Glauber dynamics of the Ising ferromagnet on the breathing kagome lattice

Every site of the breathing kagome lattice (each site has 2 up-triangle bonds and 2 down-triangle bonds) has a spin + or −. A configuration's weight has a factor 3 per up-triangle bond with equal spins and 4/3 per down-triangle bond with equal spins. At rate 1 each site is redrawn given the rest. Bound the generator's least nonzero decay rate Δ, for all large periodic systems whose sides are multiples of 6 cells.

All bounds and ranges are rounded outwards (lower limits down, upper ones up). The percentage width comes from the printed bounds.

Dobrushin's bound. A one-site difference between two coupled copies heals at rate 1. It spreads to a neighbour no faster than its influence, the total variation by which it changes that neighbour's law. So Δ ≥ 1 − Σ influence. Throughout, outside neighbours are treated as independent, even if shared or adjacent, which only adds cases. A site's law, as one neighbour (the partner) changes, with one row for each value of its odds:
other neighbours | odds +:− without the partner | P(+) if the partner is +, − | influence
up-triangle bond:
up-triangle +, down-triangle ++ | 16:3 | 16/17, 16/25 | 128/425
up-triangle +, down-triangle +− | 3:1 | 9/10, 1/2 | 2/5
up-triangle +, down-triangle −− | 27:16 | 81/97, 9/25 | 1152/2425
up-triangle −, down-triangle ++ | 16:27 | 16/25, 16/97 | 1152/2425
up-triangle −, down-triangle +− | 1:3 | 1/2, 1/10 | 2/5
up-triangle −, down-triangle −− | 3:16 | 9/25, 1/17 | 128/425
down-triangle bond:
up-triangle ++, down-triangle + | 12:1 | 16/17, 9/10 | 7/170
up-triangle ++, down-triangle − | 27:4 | 9/10, 81/97 | 63/970
up-triangle +−, down-triangle + | 4:3 | 16/25, 1/2 | 7/50
up-triangle +−, down-triangle − | 3:4 | 1/2, 9/25 | 7/50
up-triangle −−, down-triangle + | 4:27 | 16/97, 1/10 | 63/970
up-triangle −−, down-triangle − | 1:12 | 1/10, 1/17 | 7/170
With the largest influences rounded up, 1 − (2·0.4751 + 2·0.14) is about −0.23, so it fails.

Pairs. Minus the generator is a sum H of projectors hₓ = 1 − (conditional average over site x), which commute unless adjacent, so H² ≥ H + Σ{h,h′} over bonds. Also {h,h′} ≥ −c(h + h′), with c the two sites' maximal correlation given the rest. The largest distinct values:
bond | their odds without each other | joint weights | c²
up-triangle | 27:16, 27:16 | [[729,144], [144,256]] | 165888²/(873·400·873·400) = 0.2257
down-triangle | 4:3, 4:3 | [[16,9], [9,9]] | 63²/(25·18·25·18) = 49/2500
So the largest c on each bond equals the largest influence, and this gains nothing on Dobrushin.

Clusters. A semidefinite program shares the products in H² among the bonds and the connected sets of k sites, so that each set's Σb{h,h′} + Σah is ≥ 0 for every boundary. Then Δ ≥ 1 − Σa, summed over the sets that contain a site.
k | shapes | boundary cases | Δ ≥ (each a constant) | Δ ≥ (each a depends on the neighbours) | unknowns in the latter | seconds
2 | 2 | 42 | fails (≈ −0.23) | fails (≈ −0.054) | 24 | 0.02
3 | 3 | 206 | fails (≈ −0.057) | 0.0439 | 87 | 0.3
4 | 4 | 786 | 0.0112 | 0.0570 | 168 | 6
Without the positive products of non-neighbours, k = 4 gives 0.0512.

Upper bound. Δ ≤ ⟨H²⟩/⟨H⟩ for any test function. Take Σεₓuₓ, with u = 1, −1 on +, − and ε of one sign. With dₓ = hₓuₓ, the ratio is 1 + 2Σ_bonds Re(ε*ε′)⟨dd′⟩/Σ_sites |ε|²⟨d²⟩. Each average lies between its extremes over all boundary conditions of a surrounding patch:
patch | ⟨d²⟩ | ⟨dd′⟩ up-triangle | ⟨dd′⟩ down-triangle | Δ ≤
7 sites (0.01 s) | 0.38 to 0.504 | −0.192 to −0.141 | −0.0328 to −0.0237 | 0.347
10 sites (0.01 s) | 0.388 to 0.498 | −0.19 to −0.145 | −0.0327 to −0.0241 | 0.321
14 sites (0.03 s) | 0.418 to 0.469 | −0.187 to −0.155 | −0.0323 to −0.025 | 0.233
20 sites (0.5 s) | 0.431 to 0.461 | −0.182 to −0.165 | −0.031 to −0.0275 | 0.165
Per cell, the last is 1 + (−6·0.165 − 6·0.0275)/(3·0.461). So 0.0570 ≤ Δ ≤ 0.165, a width of 65% of the upper bound.